Consistent marginals for the domain-wall-conserving Ising chain

Each site n ∈ ℤ has a spin ½, with Pauli matrices Xₙ, Yₙ, Zₙ, and

H = Σₙ [−Zₙ + XₙZₙ₊₁Xₙ₊₂ + 0.75 XₙXₙ₊₁ − Xₙ].

Bound the ground-state energy per site, e, by requiring a cluster's density matrix to look translation invariant.

Gaps and percentages come from the printed, rounded numbers, unless stated otherwise.

On sites 1, 2, 3, sharing each term equally among its copies gives

K = −(1/3) (Z₁ + Z₂ + Z₃ + X₁ + X₂ + X₃) + X₁Z₂X₃ + (3/8) (X₁X₂ + X₂X₃),

whose translates add up to H. The lowest of the 8 levels of K is −1.64483. So e ≥ −1.6449 (bounds are verified and rounded outwards). Averaged over translations, the true state has the same reduced density matrix (marginal) on sites 1, 2 and on 2, 3, and minimizing ⟨K⟩ under that condition raises the bound to −1.6244. To see what matters, each row below requires one more operator to have the same mean on all its copies in the cluster. Each was picked for its gain and simplicity, from up to 13 tried at that step. Any last rows that gained almost nothing are left out.

operator | copies' means in the previous optimal density matrix | e ≥ | part of the full gain so far | lost if only this row is dropped (from unrounded values)
Xₙ | 0.18, −0.08, 0.18 | −1.6425 | 12% | 76%
Zₙ | 0.62, 0.82, 0.62 | −1.6254 | 95% | 73%
ZₙXₙ₊₁ | 0.038, −0.018 | −1.6244 | 100% | 5%

The multipliers of these conditions add terms that cancel between translates. Rounded, they give the certificate

K′ = −0.4 Z₁ − 0.12 Z₂ − 0.48 Z₃ + X₁Z₂X₃ + 0.375 X₁X₂ + 0.375 X₂X₃ − 0.36 X₁ − 0.44 X₂ − 0.2 X₃ + 0.1 Z₁X₂ − 0.1 Z₂X₃.

The lowest of the 8 levels of K′ is −1.6249. So e ≥ −1.6249. The last row's −1.6244 uses the multipliers before rounding, in a separate certificate.

On sites 1…4, equal shares give −1.736, and equal marginals on 1, 2, 3 and on 2, 3, 4 give −1.506.

operator | copies' means in the previous optimal density matrix | e ≥ | part of the full gain so far | lost if only this row is dropped (from unrounded values)
Xₙ | 0.92, −0.30, −0.30, 0.92 | −1.584 | 66% | 46%
YₙYₙ₊₁ | 0.26, 0.56, 0.26 | −1.545 | 83% | 26%
XₙXₙ₊₁ | −0.30, −0.05, −0.30 | −1.532 | 89% | 13%
Zₙ | 0.69, 0.57, 0.57, 0.69 | −1.512 | 97% | 9%

Rounded, the multipliers of these conditions give

K″ = −0.1 Z₁ − 0.4 Z₂ − 0.4 Z₃ − 0.1 Z₄ + 0.5 X₁Z₂X₃ + 0.5 X₂Z₃X₄ + 0.15 X₁X₂ + 0.45 X₂X₃ + 0.15 X₃X₄ − 0.15 X₁ − 0.35 X₂ − 0.35 X₃ − 0.15 X₄ − 0.1 Y₁Y₂ + 0.2 Y₂Y₃ − 0.1 Y₃Y₄.

The lowest of the 16 levels of K″ is −1.5233. So e ≥ −1.524. The last row's −1.512 uses the multipliers before rounding, and the full −1.506 uses all the conditions, in separate certificates.

Matrix-product states of bond dimension χ give e ≤ −1.393 (χ = 2), −1.421 (χ = 4), −1.425 (χ = 8) and −1.426 (χ = 16 to 32). The best product state found has −1.228, so the correlation energy is about 0.198. The table's three lower bounds impose no condition, equal means for the terms of H, and equal marginals. The gap from the third to −1.426 is given relative to the correlation energy.

cluster | states | no condition | terms of H | marginals | gap | time
1, 2, 3 | 8 | −1.6449 | −1.6254 | −1.6244 | 100% | 0.3 s
1…4 | 16 | −1.736 | −1.571 | −1.506 | 40% | 0.01 s
1…5 | 32 | −1.657 | −1.509 | −1.495 | 35% | 0.02 s
1…6 | 64 | −1.558 | −1.483 | −1.466 | 20% | 0.08 s
1…7 | 128 | −1.569 | −1.467 | −1.462 | 18% | 2 s

Hence −1.462 ≤ e ≤ −1.426. The lower bound comes from the marginals on sites 1…7, by a separate certificate that is not printed. On sites 1…7, operators outside H close 12% of the gap left at −1.467.

uncertified mean (a selection) | optimum on 3 spins | on 7 | trial state
Zₙ | 0.647 | 0.609 | 0.579
XₙZₙ₊₁Xₙ₊₂ | −0.647 | −0.609 | −0.571
XₙXₙ₊₁ | −0.333 | −0.143 | −0.198
Xₙ | 0.081 | 0.137 | 0.128

The optimum has entropy under 0.01 bits on sites 1, 2, 3 but 0.67 on 1, 2, a drop that no translation-invariant state can have. On 1…7 the drop is 0.70 bits.

With coefficient g on O = Xₙ, equal marginals within sites 1…6 and freshly optimized trial states with χ ≤ 16 give:

g | e ≥ | e ≤ | product state | gap | ⟨O⟩ at the optimum | in the trial state
−0.25 | −1.412 | −1.367 | −1.148 | 21% | 0.027 | 0.031
−0.5 | −1.422 | −1.379 | −1.165 | 20% | 0.056 | 0.062
−1 | −1.466 | −1.426 | −1.228 | 20% | 0.120 | 0.128
−1.5 | −1.545 | −1.509 | −1.338 | 21% | 0.201 | 0.205
−2 | −1.667 | −1.635 | −1.504 | 24% | 0.282 | 0.307